Delsarte–Yudin and Cohn–Woo three-point bounds for 70 particles on the sphere S⁷ with the exponential repulsion exp(−1.5r)

N = 70 classical particles lie on the unit sphere in ℝ⁸, and r is the chord between two. The energy E sums exp(−1.5r) over all 2415 pairs, and E₀ is its minimum.

Bounds are rounded outwards (lower ones down, upper ones up). The percentages that pairs and triples leave or close come from the printed bounds, and shares of the slack are rounded so that they add up.

Write exp(−1.5r) as f(t), with t = x·y = 1 − r²/2. The zonal polynomials of S⁷ are P₁ = t, P₂ = (8t² − 1)/7, P₃ = (10t³ − 3t)/7, P₄ = (40t⁴ − 20t² + 1)/21, P₅ = (56t⁵ − 40t³ + 5t)/21, … By the addition theorem, each structure factor S_k = 1 + (1/35) Σ_pairs P_k(t) is a sum of squares. For h = Σ c_k P_k,
E = 2450 c₀ − 35 h(1) + Σ_pairs (f − h) + 35 Σ_(k≥1) c_k S_k,
so E₀ ≥ 2450 c₀ − 35 h(1) if h ≤ f and c₁, c₂, … ≥ 0.

Where should h touch f? The uniform moments are ⟨t^j⟩ = 0, 1/8, 0, 3/80, 0, … If S₁ to S_m vanished, a particle's 69 partners would have Σ t^j = 70⟨t^j⟩ − 1 = −1, 31/4, −1, 13/8, −1, … up to j = m. Rule m, the Gauss or Radau quadrature for these sums, puts w partners at each root t of a polynomial. As f's derivatives are nonnegative, its Hermite interpolant there is an h ≤ f. Each has c_k ≥ 0, and proves E₀ ≥ 35 Σ w f. The last column is the rule's own 1 + Σ w P_(m+1)(t), which no real configuration can make negative. All entries are calculated from the unrounded t and w.
m | polynomial | t (w) | f(t) | lower bound | S_(m+1)
1 | 69t + 1 | −0.014 (69) | 0.1181 | 285.0 | −8.8
2 | (t + 1)(272t − 27) | −1 (7.14), 0.099 (61.86) | 0.04979, 0.1335 | 301.5 | −8.7
3 | 244t² + 28t − 27 | −0.395 (30.12), 0.280 (38.88) | 0.08164, 0.1653 | 311.063 | −1.2
4 | (t + 1)(270t² + 2t − 27) | −1 (0.94), −0.320 (33.72), 0.313 (34.34) | 0.04979, 0.08741, 0.1722 | 311.804 | 0.12
At m = 5, 130t³ + 140t² − 11t − 14 has a root outside (−1, 1). Rule 4 has S₆ = 3.6, S₇ = 0.0088, S₈ = 1.1, S₉ = 0.080, S₁₀ = 2.3, and nothing negative up to k = 18, so by duality those degrees add nothing.

For an explicit h of degree 4, round the nodes to −1, −0.3, −0.3, 0.3, 0.3 (doubled where h is tangent). Calculated unrounded and shown to 6 decimals, f's divided differences are
order 0: 0.049787, 0.089039, 0.089039, 0.169513, 0.169513
order 1: 0.056075, 0.08283, 0.134123, 0.214897
order 2: 0.038222, 0.085489, 0.134623
order 3: 0.03636, 0.08189
order 4: 0.035023
h = 0.049787 + 0.056075(t + 1) + 0.038222(t + 1)(t + 0.3) + 0.03636(t + 1)(t + 0.3)² + 0.035023(t + 1)(t + 0.3)²(t − 0.3)
= 0.119655 + 0.126753t + 0.103752t² + 0.08189t³ + 0.035023t⁴
= 0.133937 + 0.15132 P₁ + 0.106106 P₂ + 0.057323 P₃ + 0.018387 P₄.
Here f − h = (t + 1)(t + 0.3)²(t − 0.3)² f⁽⁵⁾(ξ)/120 ≥ 0, h(1) = 0.46707 and E₀ ≥ 311.79.

Could real particles follow rule 4? Call its shells A, B, C. The polynomials ℓ_a = Σ ℓ_ak P_k that are 1 on shell a and 0 on the others are 0.028 + 0.0083 P₁ + 0.9803 P₂, 0.436 − 1.5983 P₁ − 2.0343 P₂, 0.536 + 1.59 P₁ + 1.054 P₂. Sums of their products would be uniform averages, so a pair in shell c, at t, would carry 70 Σ ℓ_ak ℓ_bk P_k(t)/n_k − ℓ_a(1)δ_bc − ℓ_b(1)δ_ac triangles with the other sides a and b, where n_k = 1, 8, 35 counts harmonics. The table uses the unrounded t and ℓ, and takes each triangle on one of its sides.
ab on c | Gram determinant | count
AA on A | −4 | −0.057
AB on A | −1.742 | 0.179
AC on A | −0.473 | −0.178
BB on A | −0.409 | −0.766
BC on A | −5×10⁻⁵ | 34.305
CC on A | −0.391 | 0.211
BB on B | 0.627 | 12.336
BC on B | 0.762 | 20.404
CC on B | 0.64 | 12.974
CC on C | 0.768 | 20.593
The count is negative for AA on A, AC on A and BB on A. The count is positive, although a negative determinant forbids the triangle, for AB on A, BC on A and CC on A.

For three distinct particles x, y, z let u = x·y, v = x·z, p = y·z − uv and q = (1 − u²)(1 − v²). The zonal polynomials of the azimuths about x become Q₀ = 1, Q₁ = p, Q₂ = (7p² − q)/6, Q₃ = (3p³ − pq)/2, Q₄ = (33p⁴ − 18p²q + q²)/16, Q₅ = (143p⁵ − 110p³q + 15pq²)/48, … Averaged over triples, M_k[i, j] = 68⟨u^i v^j Q_k⟩ + ⟨u^(i+j) (1 − u²)^k⟩ is positive semidefinite, by the same addition theorem, and the Gram determinant requires q ≥ p². A semidefinite program adds this up to total degree D, and interval arithmetic verifies its bound.
D | moments | nearest shells t (w) with w > 0.06, uncertified | lower bound | seconds
8 | 40 | −1 (0.9), −0.32 (33.7), 0.31 (34.3) | 311.810 | 0.4
10 | 66 | −1 (0.9), −0.88 (0.1), −0.32 (33), −0.2 (0.8), 0.31 (34.2) | 311.818 | 0.8
12 | 101 | …, −0.73 (0.1), −0.54 (0.5), −0.31 (33.3), 0.16 (0.4), 0.31 (33.8) | 311.823 | 4.2
14 | 146 | …, −0.59 (0.4), −0.32 (33.3), −0.08 (0.2), 0.19 (0.6), 0.32 (33.6) | 311.827 | 9.7
16 | 203 | −1 (0.9), −0.6 (0.3), −0.32 (33.5), 0.18 (0.5), 0.31 (33.7) | no gain | 7.5

The best of 1000 numerical descents has, numerically, 6 kinds of site (18 + 18 + 15 + 15 + 3 + 1), with t from −0.998 to 0.389. Its verified energy gives 311.827 ≤ E₀ ≤ 311.954. Random positions average 326.56, so the correlation energy (the amount that the upper bound saves) is 14.61. Pairs alone leave 1.0% of the correlation energy. Triples close 4.0% of that at D = 8, 9.3% at D = 10, 12.7% at D = 12, 15.3% at D = 14 and 15.3% at D = 16, leaving 0.87%.

At D = 10 the gain over pairs (uncertified) falls to 88% without M₀, 16% without M₁, 36% without M₂ and 28% without M₃. It stays above 95% without any one of q ≥ p², M₄ and M₅. At D = 16, S₁ to S₆ are 0, 0, 0, 0.018, 0.13, 3.5 in the relaxed optimum (where 0 means under 10⁻⁴) and 9.7×10⁻¹⁰, 0.00099, 0.0087, 0.10, 0.13, 3.4 in the trial. On the trial, the certificate's slack comes from M₃ (33%), M₂ (32%), penalized triangles (24%), M₄ (7%) and smaller terms (4%). No pair's slack can exceed the gap, so interval bounds on it show that a ground state has every r ≥ 0.07.